Zero-point isotope shift between ²⁷Al¹²C⁺ and ²⁷Al¹³C⁺

The ³Σ⁻ state of ²⁷Al¹²C⁺, not rotating and with electron spin ignored, is modelled in cm⁻¹ on the whole line by

H = −9.8232 d²/dx² + V, V = 7400y² − 100y³ − 600y⁴ − 200y⁵, y = 1 − e⁻ˣ < 1.

Here x = 2.2(r − 1.969) for a bond length r in Å, and the reduced mass 8.30594 u gives the kinetic coefficient K = 9.8232. V was fitted to B3LYP/def2-TZVPP energies from 1.75 to 2.41 Å (rms error 1 cm⁻¹ about its unrounded minimum) and made to keep a single well outside that range; the rounded numbers define H.

For ²⁷Al¹³C⁺ (reduced mass 8.77458 u) V is the same and K = 9.29856. With E(K) the lowest eigenvalue, bound Δ = E(9.8232) − E(9.29856), and the rms spread of r in ²⁷Al¹²C⁺. All claims are about this model, not about experiment.

Bounds, including derived ones and any figure marked "at least", are rounded outwards (lower ones down, upper ones up). Percentages of Δ come from the printed bounds, and ⟨V⟩ is the printed upper bound less the kinetic energy.

Sturm's theorem gives V ≥ 6500y², a Morse curve, so at each K used below

E(K) ≥ √(6500K) − K/4.

This is 250.2 for ²⁷Al¹²C⁺ and 243.5 for ²⁷Al¹³C⁺. The state exp(−px − be⁻ˣ) has kinetic energy Kp/2. For ²⁷Al¹²C⁺, p = 26.79 and b = 27.3 give 131.58176 and ⟨V⟩ ≈ 134.95559, so E ≤ 266.53735, with energy variance 1.198. For ²⁷Al¹³C⁺, p = 27.59 and b = 28.1 give 128.27364 and ⟨V⟩ ≈ 131.12900, so E ≤ 259.40264, with energy variance 0.8578. From V ≥ 6500y², the next levels are at least 735.9 and 716.6. Temple's inequality subtracts 1.198/469.36 and 0.8578/457.20, leaving the lower bounds 266.53479 and 259.40076.

Subtracting gives −10 ≤ Δ ≤ 24 with the Morse bound, which does not even fix the sign. But H is linear in K, so E(K) is concave, and the slope Δ/0.52464 lies between those of chords reaching a distance h further out on either side, to fictitious masses. Errors in E are then multiplied by 0.52464/h, while curvature costs more as h grows. With h = 5, the Morse formula gives E(14.8232) ≥ 306.6 and E(4.29856) ≥ 166, so

(306.6 − 266.53735)/5 ≤ Δ/0.52464 ≤ (259.40264 − 166)/5, or 4.2 ≤ Δ ≤ 9.9.

The table repeats this with three grades of bound on E, each also calculated at the fictitious masses. The last multiplies the trial state by a sextic in y (5 ms per mass), which gives [266.5366054, 266.5366099] and [259.4021036, 259.4021079] for the two real ones.

Δ from | Morse | Temple | Temple, 7 functions
subtraction | [−10, 24] | [7.1321, 7.1366] | [7.1344975, 7.1345063]
h = 5 | [4.2, 9.9] | [6.2, 8.7] | [6.2, 8.7]
h = 1 | [−3, 16] | [6.85, 7.45] | [6.86, 7.45]
h = 0.4 | [−15, 28] | [6.96, 7.32] | [6.96, 7.32]
h = 0.09 | [−89, 100] | [7.00, 7.27] | [7.01, 7.26]
h = 0.02 | [−424, 426] | [6.97, 7.30] | [7.03, 7.25]

With the Morse bound, chords at h = 5 narrow the width from 477% of Δ to 80%. With Temple's, subtraction (0.063% of Δ) beats the best chords (3.8%, at h = 0.09). With 7 functions, subtraction (0.00012% of Δ) beats the best chords (3.1%, at h = 0.02). The table's best ends give 7.1344975 ≤ Δ ≤ 7.1345063 cm⁻¹. The harmonic rule √7400·(√9.8232 − √9.29856) = 7.2986 is too high by at least 0.16; less the Morse term 0.52464/4 it is 7.1674, too high by at least 0.032.

The slope dE/dK is ⟨−d²/dx²⟩. Chords to K = 9.8232 ± 0.01, with 11 functions, put it between 13.407 and 13.4141, so Heisenberg's inequality gives Var x ≥ 1/(4·13.4141). In the other direction, the sum rule Σₙ(Eₙ − E₀)|x₀ₙ|² = 9.8232 gives Var x ≤ 9.8232/(E₁ − E₀). From V ≥ 6500y², E₂ ≥ 1202, and Lehmann's method with 10 functions proves E₁ − E₀ ≥ 516.764. Dividing by the scale 2.2 Å⁻¹, the rms spread of r in ²⁷Al¹²C⁺ lies in [6.205, 6.267] pm. A grid solution has 6.236 pm, with 2.0% of the sum rule beyond n = 1 (both uncertified). The harmonic value 6.1350 pm is too low by at least 0.069 pm.

Gaps and ratios use the printed bounds unless stated. Intermediate decimals and uncertified values are each rounded from full precision.